Eleven spin-polarized electrons in a two-dimensional parabolic dot

N = 11 spin-polarized electrons have H = Σ½(pᵢ² + rᵢ²) + ΣV(rᵢⱼ) on ℝ², in oscillator units, with V = 10/r for each of 55 pair distances r. The ratio of the oscillator length to the effective Bohr radius is thus 10. E is the ground-state energy.

Bounds are rounded outwards (lower ones down, upper ones up), and the constants in the Onsager bound in the safe direction. Gaps come from the printed numbers.

Filling shells gives 1 × 1 + 2 × 2 + 3 × 3 + 4 × 4 + 1 × 5 = 35 for V = 0, of which 34 is internal. Keeping fractions x of the internal kinetic energy and y of the trap leaves 34√(xy).

Tangent: convexity in r² gives 1/r ≥ 3/(2 × 4.95) − r²/(2 × 4.95³). Over 55 pairs that uses 11 × 10/4.95³ = 0.90694 of the trap, so E ≥ 1 + 34√0.09306 + 825/4.95, at least 178.03.

Pairs: give them 0.8 of the kinetic energy and 0.98 of the trap, as 1.6p²/11 + 0.98r²/22 + 10/r each. Its levels are certified to be at least 3.2550 in odd states. So E ≥ 1 + 34√(0.2 × 0.02) + 55 × 3.2550 ≥ 182.17. Giving them everything, as Hall and Post do, yields 182.26, which is better.

Onsager: centre a countercharge 11 on the centre of mass, ρ = 0, with surface density ∝ √(6.55² − ρ²). In the plane its potential is at least 8.25π(1 − ρ²/85.805)/6.55, and its self-energy is 36.3π/6.55. Spreading each electron on a sphere of radius 6.55/√33 costs at most √33/6.55. As field energy is positive, ΣV + 0.922317 × ½Σρᵢ² ≥ 10 × (26.1159 − 9.6474) up to rounding, so E ≥ 1 + 34√0.077683 + 164.6850, at least 175.16.

From above, average the C(5, 1) determinants of least quanta at internal frequency Ω. By relative quanta q, with 1/r in units of √(πΩ/2):
q | pairs | ⟨1/r⟩ | product
1 | 421/16 | 1/2 | 13.156
3 | 79/4 | 3/8 | 7.406
5 | 129/16 | 5/16 | 2.520
7 | 7/8 | 35/128 | 0.239
The sum is 23.321, so the energy is 1 + 17(Ω + 1/Ω) + 292.285√Ω, and Ω = 0.23 gives E ≤ 219.00.

Relative to the shift 219.00 − 35, the gaps are 22% for the tangent, 20% for pairs and 24% for Onsager, so 182.26 ≤ E ≤ 219.00.

For other N:
N | free | tangent point | tangent bound | radius | Onsager | Ω | upper
5 | 11 | 3.85 | 43.48 | 5.2 | 35.75 | 0.29 | 51.33
10 | 30 | 4.75 | 150.60 | 6.35 | 145.56 | 0.23 | 184.08
12 | 40 | 5.05 | 207.22 | 6.75 | 207.00 | 0.23 | 256.11
22 | 98 | 6.15 | 586.99 | 8.15 | 641.24 | 0.19 | 745.02